Rydberg blockade on a king's graph with vacancies (30 atoms), at detuning Δ = 0

30 atoms sit on a square grid of spacing 1 (dots are empty):
  1  2  3  4  5  6
  7  8  .  9 10 11
  .  . 12 13 14 15
 16 17 18  . 19 20
 21 22 23 24  . 25
 26 27  . 28 29 30
A radius of 1.6 blockades 71 pairs. No such pair may be doubly excited. In units of half the Rabi frequency, H = −Σ σˣᵢ − Δk on the allowed configurations, where k counts excited atoms and Δ = 0. Bound the lowest energy E₀.

Bounds, including those on Hψ/ψ, ⟨k⟩ and the cliques' levels, are rounded outwards (lower ones down, upper ones up). Widths come from the printed bounds.

Keeping the blockade only inside the cliques {1,2,7,8}, {3,4,9}, {5,6,10,11}, {12,13,18}, {14,15,19,20}, {16,17,21,22}, {23,24,28}, {25,29,30}, {26,27} enlarges the space, which can only lower the energy. Each clique is then a superatom whose drive grows as √size, with lowest level −√4 = −2, −√3 > −1.733 and −√2 > −1.415, so E₀ ≥ −4×2 − 4×1.733 − 1.415 = −16.347.

Off-diagonal elements are ≤ 0, so E₀ ≥ min Hψ/ψ for any ψ > 0 (Barta). The N(k) configurations with k excitations leave at most F(k) atoms free to be excited. Take ψ = 0.55ᵏ. Then Hψ/ψ (last column) is lowest for an excited set that leaves the most free:
k | N | such a set | its free atoms | F | −k/0.55 − 0.55F ≥
0 | 1 | {} | {1…30} | 30 | −16.5
1 | 30 | {30} | {1…24,26,27,28} | 27 | −16.67
2 | 364 | {16,26} | {1…15,18,19,20,23,24,25,28,29,30} | 24 | −16.84
3 | 2321 | {16,26,30} | {1…15,18,19,20,23,24,28} | 21 | −17.01
4 | 8474 | {16,26,28,30} | {1…15,18,19,20} | 18 | −17.18
5 | 18,157 | {16,18,26,28,30} | {1…11,14,15,19,20} | 15 | −17.35
6 | 22,623 | {1,3,12,16,23,26} | {5,6,10,11,14,15,19,20,25,29,30} | 11 | −16.96
7 | 15,729 | {1,3,12,16,23,26,29} | {5,6,10,11,14,15,19,20} | 8 | −17.13
8 | 5547 | {1,3,5,12,16,23,26,29} | {14,15,19,20} | 4 | −16.75
9 | 762 | {1,3,5,12,14,16,23,25,26} | {} | 0 | −16.37
So this ψ gives E₀ ≥ −17.35. From above, ψ = 0.5ᵏ weights the rows by N×0.25ᵏ ≈ 1, 7.50, 22.8, 36.3, 33.1, 17.7, 5.52, 0.960, 0.0846, 0.00291. The unrounded weights give ⟨k⟩ ≥ 3.389, so E₀ ≤ −(2/0.5)⟨k⟩ ≤ −13.55.

Now let ψ be any function of k. Barta gives E₀ ≥ −17.11 if every ratio r(k) = ψ(k+1)/ψ(k) has F(k)r(k) ≤ 17.11 − k/r(k−1). Rounding each down:
  r(0) = 17.11/30 → 0.5703
  r(1) = (17.11 − 1/0.5703)/27 → 0.5687
  r(2) = (17.11 − 2/0.5687)/24 → 0.5663
  r(3) = (17.11 − 3/0.5663)/21 → 0.5624
  r(4) = (17.11 − 4/0.5624)/18 → 0.5554
  r(5) = (17.11 − 5/0.5554)/15 → 0.5404
  r(6) = (17.11 − 6/0.5404)/11 → 0.5461
  r(7) = (17.11 − 7/0.5461)/8 → 0.5364
  r(8) = (17.11 − 8/0.5364)/4 → 0.5489
and finally 17.11 − 9/0.5489 ≈ 0.71 ≥ 0. This is a tridiagonal eigenproblem with squared off-diagonals (k+1)F(k) = 30, 54, 72, 84, 90, 90, 77, 64, 36. Rayleigh's upper bound replaces F(k) by its mean (k+1)N(k+1)/N(k), giving 30, 2²×364/30 ≈ 48.5, 3²×2321/364 ≈ 57.4, 4²×8474/2321 ≈ 58.4, 5²×18157/8474 ≈ 53.6, 6²×22623/18157 ≈ 44.9, 7²×15729/22623 ≈ 34.1, 8²×5547/15729 ≈ 22.6, 9²×762/5547 ≈ 11.1.

Barta's and Rayleigh's bounds, each optimized separately, with parameters counted after symmetry and widths relative to the 13.9613 that driving provably gains:
  ψ(k), from the two tridiagonal eigenvalues (9 parameters): [−17.1068, −13.5807], 25%
  a factor per excited atom (29 parameters, 0.5 s): [−16.0616, −13.9093], 15%
  × a function of k (37 parameters, 3 s): [−15.5694, −13.9159], 12%
  × a factor per free atom (61 parameters, 10 s): [−14.2834, −13.9580], 2.3%
  eigenvector (all 74,008 configurations, 0.3 s): [−13.9614, −13.9613]

Eigenvectors also give E₀ ≥ −13.0522 at Δ = −0.25 and −14.9642 at 0.25. By concavity in Δ, the ground state's ⟨k⟩ lies between 4(13.9613 − 13.0522) = 3.6364 and 4(14.9642 − 13.9613) = 4.0116.